A strict-correlation bound on the ground state of four electrons hopping on 6 sites of a square lattice

A finite lattice model has four spin-½ electrons, at most two per site. The sites are A (1,0), B (1,1), C (2,1), D (0,2), E (1,2), F (2,2):

    A
    B C
  D E F

The Coulomb pair energy 60/r is rounded to w = 60, 42, 30, 27 at squared distances r² = 1, 2, 4, 5. A pair on one site has w = 120. An attraction −w to each of A, B and F (−120 on the site itself) gives the rounded site energies v = A −207, B −222, C −162, D −99, E −150, F −189. With n_i counting the particles on site i, the Hamiltonian is Ĥ = T + Σ v_i n_i + W, where W is the total repulsion and T hops with amplitude −t = −3 along the bonds AB, BC, BE, CF, DE, EF. E₀ is its lowest eigenvalue.

Bounds are rounded outwards (lower ones down, upper ones up). Gaps come from the printed numbers.

The pair energies are
    A   B   C   D   E   F
A 120  60  42  27  30  27
B     120  60  42  60  42
C         120  27  42  60
D             120  60  30
E                 120  60
F                     120

Upper bounds. Without hopping, a best configuration (list of occupied sites) is AABF, with repulsion 120 + 60 + 27 + 60 + 27 + 42 = 336 and site energy −825, so E₀ ≤ −489. A trial vector from diagonalizing 225 states of least |S_z| gives E₀ ≤ −497.98, with ⟨n⟩ = A 1.05, B 1.21, C 0.21, D 0.04, E 0.29, F 1.20. Gaps are relative to the 8.98 that hopping gains.

Lower bounds. For any potential u, Ĥ = (T + Σ (v_i + u_i) n_i) + (W − Σ u_i n_i). The first part describes free fermions, and is at least the sum of its lowest filled levels, which are rounded down here. The second is classical, and is at least its minimum over the 90 configurations.
1. Take u = 0. The filled levels sum to −2·222.85 − 2·206.44 = −858.58. The classical minimum is 213, at ACDF. So E₀ ≥ −645.58 (gap 1644%).
2. Take u = −v, which leaves bare hopping. The filled levels sum to −2·6.75 − 2·2.41 = −18.32. The classical minimum is 336 − 825 = −489, at AABF (tied with ABBF, ABCF, ABDF, ABEF and ABFF). So E₀ ≥ −507.32 (gap 104%).
3. Take the mean field of the trial occupations, Σ_{j≠i} w_ij ⟨n_j⟩ + 60⟨n_i⟩, rounded and shifted: u = (46, 77, 74, 0, 64, 41). The filled levels sum to −2·161.56 − 2·148.32 = −619.76. The classical minimum is 294 − 261 = 33, at ABCE. So E₀ ≥ −586.76 (gap 989%).
4. Maximize over u, which is Kohn–Sham theory with the strictly correlated functional, and round: u = (106, 121, 63, 0, 51, 88). The filled levels sum to −2·106.86 − 2·102.96 = −419.64. The classical minimum is 291 − 378 = −87, at ABCF (tied with ABDF and ABEF). So E₀ ≥ −506.64 (gap 96%).

Before u is rounded, mixtures of the free ground states and of the classical minima share one density, A 1.00, B 1.00, C 0.33, D 0.13, E 0.54, F 1.00 (uncertified). The determinant of the filled levels is itself a trial state, with energy at most −451.7, which is worse than not hopping at all. The gap of 8.66 has two sources: the trial vector lies 6.77 above step 4's sum of levels and 1.89 above its classical minimum. Eight of the vector's likeliest configurations are
configuration | repulsion W | Σu | W − Σu above its minimum | probability
ABEF | 60 + 30 + 27 + 60 + 42 + 60 = 279 | 366 | 0 | 0.277
ABBF | 60 + 60 + 27 + 120 + 42 + 42 = 351 | 436 | 2 | 0.220
ABFF | 60 + 27 + 27 + 42 + 42 + 120 = 318 | 403 | 2 | 0.203
ABCF | 60 + 42 + 27 + 60 + 42 + 60 = 291 | 378 | 0 | 0.198
AABF | 120 + 60 + 27 + 60 + 27 + 42 = 336 | 421 | 2 | 0.042
ABDF | 60 + 27 + 27 + 42 + 42 + 30 = 228 | 315 | 0 | 0.041
AAEF | 120 + 30 + 27 + 30 + 27 + 60 = 294 | 351 | 30 | 0.0055
ABCE | 60 + 42 + 30 + 60 + 60 + 42 = 294 | 341 | 40 | 0.0029

Changing the hopping, with u optimized anew and each gap relative to that hopping's gain:
t | E₀ ≥, with u = 0 | E₀ ≥, best u | E₀ ≤ | gap
1 | −645.1 | −494.88 | −491.77 | 112%
3 | −645.6 | −506.64 | −497.98 | 96%
10 | −652.0 | −547.77 | −525.43 | 61%
30 | −739.9 | −665.29 | −626.55 | 28%
100 | −1142.6 | −1078.42 | −1028.88 | 9.2%